An exciton in a trap: a lower bound from the local energy, built term by term

Particles 1 and 2 move with masses 1 and 4 and charges −1 and 1, around a fixed centre. The distances of 1 and 2 from the centre are a and b, and from each other u. Throughout, ∇² stands for Σ∇ᵢ²/mᵢ and ∇f·∇g for Σ∇ᵢf·∇ᵢg/mᵢ, summed over the moving particles. Harmonic traps of frequencies 0.5 and 0.15 pull 1 and 2 towards the centre. E is the ground-state energy. In units with ħ = 1, in which the Coulomb energy of unit charges at unit distance is 1,
  H = −∇²/2 + V, with V = −1/u + a²/8 + 9b²/200.
A large variational calculation gives E ≈ 0.197788 (computed). The task is to prove a lower bound without a basis set.

The configurations are |a − b| ≤ u ≤ a + b. The cosines of the triangle's angles at 1, 2 and the centre are c₁ = (a² + u² − b²)/(2au), c₂ = (b² + u² − a²)/(2bu) and c = (a² + b² − u²)/(2ab). The lowest state is unique and has no nodes, so it is a function of a, b and u. With Δ = ∇²,
  |∇a|² = 1, |∇b|² = 1/4, |∇u|² = 5/4, ∇a·∇b = 0, ∇a·∇u = c₁, ∇b·∇u = c₂/4, Δa = 2/a, Δb = 1/(2b), Δu = 5/(2u).

The local energy of φ = exp(−S) is
  W = Hφ/φ = V + ΔS/2 − |∇S|²/2.
For any state ψ of this form, integration by parts gives ⟨ψ|H − W|ψ⟩ = ∫|∇ψ − ψ∇φ/φ|²/2 ≥ 0, so E ≥ inf W (Barta's inequality). Here S must be finite inside the region. It may have cusps, but no kink across a surface, which would add a delta function to W. W is concave in the coefficients of S, so optimizing them is a convex problem with one constraint for each configuration, and only a few constraints are active. Adding a multiple of f to S changes W at the rate Δf/2 − ∇S·∇f. It can raise the best bound by at most its coefficient times the sum of these rates, weighted by the active constraints' Lagrange multipliers. Limits are for ε → 0⁺. Where W diverges, the constraint is that its leading coefficient is not negative, and the rates are those of that coefficient. The rates use the printed coefficients. Multipliers and optimized values are only computed. The multipliers add up to 1, apart from those where W diverges, and negligible ones are left out. “Proved” means that W ≥ the bound, with its denominators cleared, was verified rigorously for all configurations by Bernstein subdivision. Proved bounds are rounded down, and the gaps and their percentages come from the bounds and E as printed.

Start with S = αu + βa² + γb², for which
  W = (5α − 4)/(4u) − 5α²/8 + 3β + 3γ/4 + (1 − 16β²)a²/8 − 2αβac₁ + (9 − 100γ²)b²/200 − αγbc₂/2.
With γ = 0.18, β = 0.14 and α = 0.8, E ≥ −0.04 is proved, which leaves a gap of 0.24 to the computed E.
At the optimum, the active constraints are:
  (1) a = 1.29, b = 1.22, u = 2.51 (in line on opposite sides of the centre): multiplier 1
  (2) a = ε, b = 2ε, u = ε (both at the centre, in line on the same side of the centre): εW → 5α/4 − 1, multiplier 0.78

Each new term comes from a scan of simple ones, with constants sized from the variational wave function. Every candidate in turn is added, with all the coefficients roughly optimized, and one is picked by how much of the gap it closes, with a penalty for a long Δf. The other candidates shown are sampled afterwards, favouring those that gain, but leaving out any that beat it or nearly tie. Pairs of the candidates shown are tried too, though some may be skipped. A pair is kept only if it looks clearly better than those tried that include the term picked and have no tiny coefficient. The search also tries dropping a term that it added earlier, or changing any constant in it. These tries are reported only when they are adopted.

Round 1. About 200 candidates are tried for a term δf, including these:
  f = u², Δf = 15/2.
  f = ln(0.5 + (b − u)²), Δf = (b − u)/(b(0.5 + (b − u)²)) − 5(b − u)/(u(0.5 + (b − u)²)) + (3 − c₂)/(0.5 + (b − u)²) + 2(b − u)²(c₂ − 3)/(0.5 + (b − u)²)². It makes εW → −δ/3 at a = 1 + ε, b = ε, u = 1, so δ ≤ 0.
  f = ln(2 + (b − u)²), Δf = (b − u)/(b(2 + (b − u)²)) − 5(b − u)/(u(2 + (b − u)²)) + (3 − c₂)/(2 + (b − u)²) + 2(b − u)²(c₂ − 3)/(2 + (b − u)²)². It makes εW → −δ/6 at a = 1 + ε, b = ε, u = 1, so δ ≤ 0.
One more from the sample is left out, because its weighted sum of rates is unreliable.
With all the coefficients optimized again:
  f | rates at (1), (2) | weighted sum | best δ | bound
  u² | −3.6, 0 | −3.6 | −0.041 | 0.100
  ln(0.5 + (b − u)²) | −1.3, 0 | −1.3 | −0.022 | −0.012
  ln(2 + (b − u)²) | −0.59, 0 | −0.59 | −0.083 | 0.006
Keep u², so that S = αu + βa² + γb² + δu².
With δ = −0.04, γ = 0.316, β = 0.186 and α = 0.8, E ≥ 0.099 is proved, which leaves a gap of 0.099.
At the optimum, the active constraints are:
  (1) a = 1.3, b = 0.1, u = 1.2 (in line on the same side of the centre): multiplier 0.94
  (2) a = 1.2, b = 0.4, u = 1.6 (in line on opposite sides of the centre): multiplier 0.03
  (3) a = 0.8, b = 9.9, u = 9.1 (in line on the same side of the centre): multiplier 0.03
  (4) a = ε, b = 2ε, u = ε (both at the centre, in line on the same side of the centre): εW → 5α/4 − 1, multiplier 0.26

Round 2. About 190 candidates are tried for a term ηf, including these:
  f = (b − u)/(5 + a), Δf = 1/(2b(5 + a)) − 5/(2u(5 + a)) − 2(b − u)/(a(5 + a)²) + 2c₁/(5 + a)² + 2(b − u)/(5 + a)³. It makes εW → η/24 at a = 1 + ε, b = ε, u = 1, so η ≥ 0.
  f = ab/(10 + a + b + u), Δf = a/(2b(10 + a + b + u)) + 2b/(a(10 + a + b + u)) − a(2 + c₂)/(2(10 + a + b + u)²) − 5ab/(2u(10 + a + b + u)²) − 2b(2 + c₁)/(10 + a + b + u)² + ab(5 + 4c₁ + c₂)/(10 + a + b + u)³. It makes εW → η/48 at a = 1 + ε, b = ε, u = 1, so η ≥ 0.
  f = ln(3 + b), Δf = 1/(2b(3 + b)) − 1/(4(3 + b)²). It makes εW → η/12 at a = 1 + ε, b = ε, u = 1, so η ≥ 0.
  f = ln(2 + a² + u²), Δf = (54 + 11a² + 8b² + 9u²)/(2(2 + a² + u²)²).
With all the coefficients optimized again:
  f | rates at (1), (2), (3), (4) | weighted sum | best η | bound
  (b − u)/(5 + a) | 0.48, 0.17, −0.11, −0.23 | 0.39 | 0.46 | 0.113
  ab/(10 + a + b + u) | 0.27, 0.021, 0.31, 0 | 0.26 | no gain (meaning under about 1% of what is left to gain)
  ln(3 + b) | 0.85, 0.11, −0.12, 0.042 | 0.81 | 0.13 | 0.101
  ln(2 + a² + u²) | −0.42, −0.51, −0.24, 0 | −0.42 | −0.071 | 0.117
Keep ln(2 + a² + u²), so that S = αu + βa² + γb² + δu² + η ln(2 + a² + u²).
With η = −0.07, δ = −0.04, γ = 0.314, β = 0.1958 and α = 0.837, E ≥ 0.114 is proved, which leaves a gap of 0.084.
At the optimum, the active constraints are:
  (1) a = 1.59, b = 0.61, u = 0.98 (in line on the same side of the centre): multiplier 0.54
  (2) a = 0.49, b = 0.07, u = 0.56 (in line on opposite sides of the centre): multiplier 0.26
  (3) a = 1.1, b = 2.26, u = 3.36 (in line on opposite sides of the centre): multiplier 0.2
  (4) a = 0.3/ε, b = 1.3/ε, u = 1/ε (both far away, in line on the same side of the centre): ε²W → −0.18β² + 1.2βδ − 0.845γ² − 1.3γδ − 2.5δ² + 0.0873, multiplier 0.74

Round 3. About 190 candidates are tried for a term ζf, including these:
  f = ln(2 + a² + b² + u²), Δf = (30 + 8a² + 17b² + 5u²)/(2 + a² + b² + u²)².
  f = 1/(10 + a + b), Δf = −2/(a(10 + a + b)²) − 1/(2b(10 + a + b)²) + 5/(2(10 + a + b)³). It makes εW → −ζ/484 at a = 1 + ε, b = ε, u = 1, so ζ ≤ 0.
  f = ln(3 + b). It makes εW → ζ/12 at a = 1 + ε, b = ε, u = 1, so ζ ≥ 0.
  f = u²/(1 + a + b + u), Δf = 15/(2(1 + a + b + u)) − 2u²/(a(1 + a + b + u)²) − u²/(2b(1 + a + b + u)²) − u(15 + 8c₁ + 2c₂)/(2(1 + a + b + u)²) + u²(5 + 4c₁ + c₂)/(1 + a + b + u)³. It makes εW → −ζ/36 at a = 1 + ε, b = ε, u = 1, so ζ ≤ 0.
  f = (b − u)/(5 + a). It makes εW → ζ/24 at a = 1 + ε, b = ε, u = 1, so ζ ≥ 0.
With all the coefficients optimized again:
  f | rates at (1), (2), (3), (4) | weighted sum | best ζ | bound
  ln(2 + a² + b² + u²) | −0.27, 1.7, −0.48, 0 | 0.20 | 0.11 | 0.130
  1/(10 + a + b) | 0.0020, −0.039, 0.0029, 0 | −0.0085 | −7.5 | 0.126
  ln(3 + b) | 0.13, 1.1, −0.076, 0 | 0.34 | 0.23 | 0.124
  u²/(1 + a + b + u) | 0.0848, 0.325, −0.647, 0 | 0.00089 | no gain
  (b − u)/(5 + a) | 0.11, 0.46, 0.13, 0 | 0.21 | 0.33 | 0.125
Keep ln(2 + a² + b² + u²), so that S = αu + βa² + γb² + δu² + η ln(2 + a² + u²) + ζ ln(2 + a² + b² + u²).
With ζ = 0.1, η = −0.15, δ = −0.04, γ = 0.314, β = 0.195 and α = 0.815, E ≥ 0.127 is proved, which leaves a gap of 0.071.
At the optimum, the active constraints are:
  (1) a = 1.49, b = 0.34, u = 1.83 (in line on opposite sides of the centre): multiplier 0.64
  (2) a = 0.13, b = 0.81, u = 0.68 (in line on the same side of the centre): multiplier 0.2
  (3) a = 1.38, b = 0.99, u = 0.39 (in line on the same side of the centre): multiplier 0.16
  (4) a = 0.3/ε, b = 1.3/ε, u = 1/ε (both far away, in line on the same side of the centre): ε²W → −0.18β² + 1.2βδ − 0.845γ² − 1.3γδ − 2.5δ² + 0.0873, multiplier 1.2

Round 4. About 190 candidates are tried for a term κf, including these:
  f = (a − b)²/(1 + u)², Δf = 4(a − b)/(a(1 + u)²) − (a − b)/(b(1 + u)²) + 5/(2(1 + u)²) − 5(a − b)²/(u(1 + u)³) + 2(a − b)(c₂ − 4c₁)/(1 + u)³ + 15(a − b)²/(2(1 + u)⁴). It makes εW → −κ/8 at a = 1 + ε, b = ε, u = 1, so κ ≤ 0.
  f = (a − b)²/(0.5 + u), Δf = 4(a − b)/(a(0.5 + u)) − (a − b)/(b(0.5 + u)) + 5/(2(0.5 + u)) − 5(a − b)²/(2u(0.5 + u)²) + (a − b)(c₂ − 4c₁)/(0.5 + u)² + 5(a − b)²/(2(0.5 + u)³). It makes εW → −κ/3 at a = 1 + ε, b = ε, u = 1, so κ ≤ 0.
  f = (b − u)²/(10 + b + u)², Δf = (b − u)/(b(10 + b + u)²) − 5(b − u)/(u(10 + b + u)²) + (3 − c₂)/(10 + b + u)² − (b − u)²/(b(10 + b + u)³) − 5(b − u)²/(u(10 + b + u)³) + 8(b − u)/(10 + b + u)³ + 3(3 + c₂)(b − u)²/(10 + b + u)⁴. It makes εW → −6κ/1331 at a = 1 + ε, b = ε, u = 1, so κ ≤ 0.
  f = (b − u)²/(3 + b + u)², Δf = (b − u)/(b(3 + b + u)²) − 5(b − u)/(u(3 + b + u)²) + (3 − c₂)/(3 + b + u)² − (b − u)²/(b(3 + b + u)³) − 5(b − u)²/(u(3 + b + u)³) + 8(b − u)/(3 + b + u)³ + 3(3 + c₂)(b − u)²/(3 + b + u)⁴. It makes εW → −5κ/128 at a = 1 + ε, b = ε, u = 1, so κ ≤ 0.
  f = au/(1 + a + u)², Δf = 5a/(2u(1 + a + u)²) + 2u/(a(1 + a + u)²) + 2c₁/(1 + a + u)² − 2a(5 + 2c₁)/(1 + a + u)³ − 4u(2 + c₁)/(1 + a + u)³ + 3au(9 + 8c₁)/(2(1 + a + u)⁴). It makes εW → κ/4 at a = ε, b = 1 + ε, u = 1, so κ ≥ 0.
With all the coefficients optimized again:
  f | rates at (1), (2), (3), (4) | weighted sum | best κ | bound
  (a − b)²/(1 + u)² | −0.13, −4.3, −0.47, 0 | −1.0 | −0.054 | 0.141
  (a − b)²/(0.5 + u) | −0.51, −9.7, −0.64, 0 | −2.4 | −0.021 | 0.140
  (b − u)²/(10 + b + u)² | −0.021, 0.0062, 0.00090, 0 | −0.012 | −0.32 | 0.131
  (b − u)²/(3 + b + u)² | −0.12, 0.044, 0.015, 0 | −0.066 | −0.038 | 0.131
  au/(1 + a + u)² | −0.046, 1.2, 0.13, 0 | 0.23 | 0.046 | 0.132
Keep (a − b)²/(1 + u)², so that S = αu + βa² + γb² + δu² + η ln(2 + a² + u²) + ζ ln(2 + a² + b² + u²) + κ(a − b)²/(1 + u)².
With κ = −0.05, ζ = 0.2, η = −0.25, δ = −0.046, γ = 0.309, β = 0.208 and α = 0.817, E ≥ 0.139 is proved, which leaves a gap of 0.059.
At the optimum, the active constraints are:
  (1) a = 1.45, b = 0.43, u = 1.88 (in line on opposite sides of the centre): multiplier 0.66
  (2) a = 0.59, b = 0.79, u = 0.58 (47° apart as seen from the centre): multiplier 0.27
  (3) a = 2.1, b = 1.8, u = 0.3 (in line on the same side of the centre): multiplier 0.07
  (4) a = 0.4/ε, b = 1.4/ε, u = 1/ε (both far away, in line on the same side of the centre): ε²W → −0.32β² + 1.6βδ − 0.98γ² − 1.4γδ − 2.5δ² + 0.1082, multiplier 0.89

Round 5. About 190 candidates are tried for a term νf, including these:
  f = ln(10 + a² + u²), Δf = (270 + 11a² + 8b² + 9u²)/(2(10 + a² + u²)²).
  f = (u − a)²/(1 + a + u)², Δf = −4(u − a)/(a(1 + a + u)²) + 5(u − a)/(u(1 + a + u)²) + (9 − 8c₁)/(2(1 + a + u)²) − 4(u − a)²/(a(1 + a + u)³) − 5(u − a)²/(u(1 + a + u)³) − 2(u − a)/(1 + a + u)³ + 3(9 + 8c₁)(u − a)²/(2(1 + a + u)⁴).
  f = u²/(3 + a + b)², Δf = 15/(2(3 + a + b)²) − 4u²/(a(3 + a + b)³) − u²/(b(3 + a + b)³) − 2u(4c₁ + c₂)/(3 + a + b)³ + 15u²/(2(3 + a + b)⁴).
  f = a/(5 + a), Δf = 50/(a(5 + a)³).
  f = u²/(5 + u), Δf = 15/(2(5 + u)) − 15u/(2(5 + u)²) + 5u²/(2(5 + u)³).
  f = ln(10 + a² + b²), Δf = 15/(2(10 + a² + b²)) − 4a²/(10 + a² + b²)² − b²/(10 + a² + b²)².
With all the coefficients optimized again:
  f | rates at (1), (2), (3), (4) | weighted sum | best ν | bound
  ln(10 + a² + u²) | −0.23, 0.48, −0.10, 0 | −0.029 | −0.39 | 0.148
  (u − a)²/(1 + a + u)² | 0.0088, 0.44, −1.1, 0 | 0.048 | no gain
  u²/(3 + a + b)² | −0.12, 0.12, 0.058, 0 | −0.043 | −0.59 | 0.155
  a/(5 + a) | −0.079, 0.20, −0.12, 0 | −0.0065 | no gain
  u²/(5 + u) | −0.26, 0.40, 0.51, 0 | −0.028 | −0.20 | 0.143
  ln(10 + a² + b²) | −0.021, 0.27, −0.21, 0 | 0.044 | 0.57 | 0.159
Keep ln(10 + a² + b²), so that S = αu + βa² + γb² + δu² + η ln(2 + a² + u²) + ζ ln(2 + a² + b² + u²) + κ(a − b)²/(1 + u)² + ν ln(10 + a² + b²).
With ν = 0.6, κ = −0.09, ζ = 0.2, η = −0.26, δ = −0.06, γ = 0.314, β = 0.174 and α = 0.84, E ≥ 0.157 is proved, which leaves a gap of 0.041.

In all, S = 0.84u + 0.174a² + 0.314b² − 0.06u² − 0.26 ln(2 + a² + u²) + 0.2 ln(2 + a² + b² + u²) − 0.09(a − b)²/(1 + u)² + 0.6 ln(10 + a² + b²)
gives E ≥ 0.157. The gap is 17% of the first one. Optimized, all the terms give 0.159, and leaving out one that was added earlier would give:
  without u²: 0.019
  without ln(2 + a² + u²): 0.130
  without ln(2 + a² + b² + u²): 0.138
  without (a − b)²/(1 + u)²: 0.132